Lowest level of a polyomino of 13 squares with free, repulsive and attractive walls

A B C ·
D E F ·
G H I ·
J K L M

In the union of these 13 unit squares, a particle has the energy ∫|∇ψ|² + ∮αψ², so that ∂ψ/∂n + αψ = 0 on the boundary. Here α = −1 along the right of CFI; α = 3 along the top of ABC and the top of M; and α = 0 (free, or Neumann) on every other wall. Bound the lowest eigenvalue λ, in the continuum, and decide its sign. Which shared edges matter most to the lower bound?

Bounds are rounded outwards (lower ones down, upper ones up). Gaps and losses come from the printed numbers.

A constant ψ gives λ ≤ (3×4 − 1×3)/13 = 9/13. Along a straight run of squares, the energy per unit probability is at least the lowest level of an interval with the same length and end coefficients.

direction | runs | length | α at the ends | level ≥
along x | ABC, DEF, GHI | 3 | −1, 0 | −1.010
along x | JKLM | 4 | 0, 0 | 0
along y | ADGJ, BEHK, CFIL | 4 | 0, 3 | 0.131
along y | M | 1 | 0, 3 | 1.421

No square's two runs are cheaper than A's, so slicing gives λ ≥ −0.879.

From above, try a piecewise bilinear ψ with these corner values:

 1  1  2  6  ·
 2  3  7 19  ·
 3  4  8 20  ·
 4  4  6  5  0
 4  4  4  3  3

Summed over A to M, ∫|∇ψ|² = (16 + 120 + 934 + 12 + 102 + 870 + 4 + 64 + 784 + 0 + 16 + 30 + 64)/6 = 1508/3 and ∫ψ² = (118 + 438 + 3052 + 330 + 1140 + 6996 + 508 + 1120 + 3772 + 576 + 736 + 744 + 298)/36 = 4957/9. The integral of ψ² is 2177/3 where α = −1 and 29 where α = 3. So λ ≤ −1224/4957 ≤ −0.2469.

Hersch's method gives each shared edge its own number p, and adds p∫ψ² over that edge to the energy on one side and −p∫ψ² on the other, which changes nothing in total. Each square then separates into intervals with these Robin coefficients at their ends (α at walls), and λ is at least the lowest square's level. The table gives each interval's two coefficients and its ground state, with rounded constants and coordinates measured within the square, and adds up the exact levels, each rounded down.

square | x ends: ground state | y ends: ground state | level ≥
A | (0, −0.69): cosh(0.939x) | (−0.55, 3): sin(0.659(1−y) + 0.22) | −0.882 + 0.434 = −0.448
B | (0.69, −0.95): cosh(0.998x + 0.85) | (−0.5, 3): sin(0.732(1−y) + 0.24) | −0.997 + 0.536 = −0.461
C | (0.95, −1): cosh(1.01x + 1.8) | (−0.49, 3): sin(0.746(1−y) + 0.24) | −1.016 + 0.556 = −0.460
D | (0, −0.63): cosh(0.887x) | (−0.11, 0.55): cos(0.574y + 0.19) | −0.788 + 0.330 = −0.458
E | (0.63, −0.92): cosh(0.978x + 0.77) | (0.06, 0.5): cos(0.703y − 0.085) | −0.957 + 0.494 = −0.463
F | (0.92, −1): cosh(1.01x + 1.5) | (0.14, 0.49): cos(0.757y − 0.18) | −1.026 + 0.573 = −0.453
G | (0, −0.51): cosh(0.781x) | (0.04, 0.11): cos(0.383y − 0.10) | −0.610 + 0.146 = −0.464
H | (0.51, −0.72): cosh(0.787x + 0.77) | (0.24, −0.06): cos(0.395y − 0.55) | −0.619 + 0.156 = −0.463
I | (0.72, −1): cosh(1.05x + 0.84) | (1.16, −0.14): cos(0.795y − 0.97) | −1.096 + 0.632 = −0.464
J | (0, −0.37): cosh(0.648x) | (0, −0.04): cosh(0.201y) | −0.421 − 0.041 = −0.462
K | (0.37, −0.41): cosh(0.441x + 1.2) | (0, −0.24): cosh(0.510y) | −0.195 − 0.261 = −0.456
L | (0.41, 1.2): cos(1.15x − 0.34) | (0, −1.16): cosh(1.33y) | 1.321 − 1.778 = −0.457
M | (−1.2, 0): cosh(1.37(1−x)) | (0, 3): cos(1.19y) | −1.869 + 1.421 = −0.448

Hence λ ≥ −0.464, set by G and I. Subdividing tightens this. Each row below uses the optimal p on its grid for the lower bound, and Rayleigh–Ritz with piecewise biquadratic functions for the upper one. The best trial state's kinetic energy is 1.10. Graded parts grow as 1:3:5:… from both ends.

parts per side | numbers p | functions | lower | upper | gap/kinetic energy | time
1 | 18 | 69 | −0.458 | −0.382 | 6.9% | 8 ms
2 equal | 88 | 241 | −0.431 | −0.395 | 3.3% | 20 ms
4 graded | 384 | 897 | −0.4116 | −0.4018 | 0.89% | 40 ms
8 graded | 1600 | 3457 | −0.4056 | −0.4030 | 0.24% | 0.2 s
16 graded | 6528 | 13569 | −0.40389 | −0.40321 | 0.062% | 0.7 s

The attraction pulls λ below zero, which the bilinear trial state is the first to prove.

The undivided squares give −0.4577 with optimal p. Here one edge at a time is held at p = 0, a plain Neumann cut, and the others are re-optimized.

edge | size of its best p | λ ≥ | loss
I–L | 1.17 | −0.7329 | 0.2752
C–F | 0.49 | −0.6318 | 0.1741
E–F | 0.92 | −0.5734 | 0.1157
L–M | 1.21 | −0.5293 | 0.0716
H–I | 0.71 | −0.5174 | 0.0597
B–C | 0.95 | −0.5026 | 0.0449
F–I | 0.14 | −0.5008 | 0.0431
K–L | 0.42 | −0.4740 | 0.0163
B–E | 0.50 | −0.4690 | 0.0113
D–E | 0.63 | −0.4684 | 0.0107
G–H | 0.50 | −0.4664 | 0.0087
J–K | 0.37 | −0.4641 | 0.0064
A–D | 0.55 | −0.4622 | 0.0045
A–B | 0.70 | −0.4621 | 0.0044

No other edge costs more than the last row. The largest p, 1.21 at L–M, isn't the most needed: its two squares hold 5.6% of the best trial state, and those of I–L hold 27%.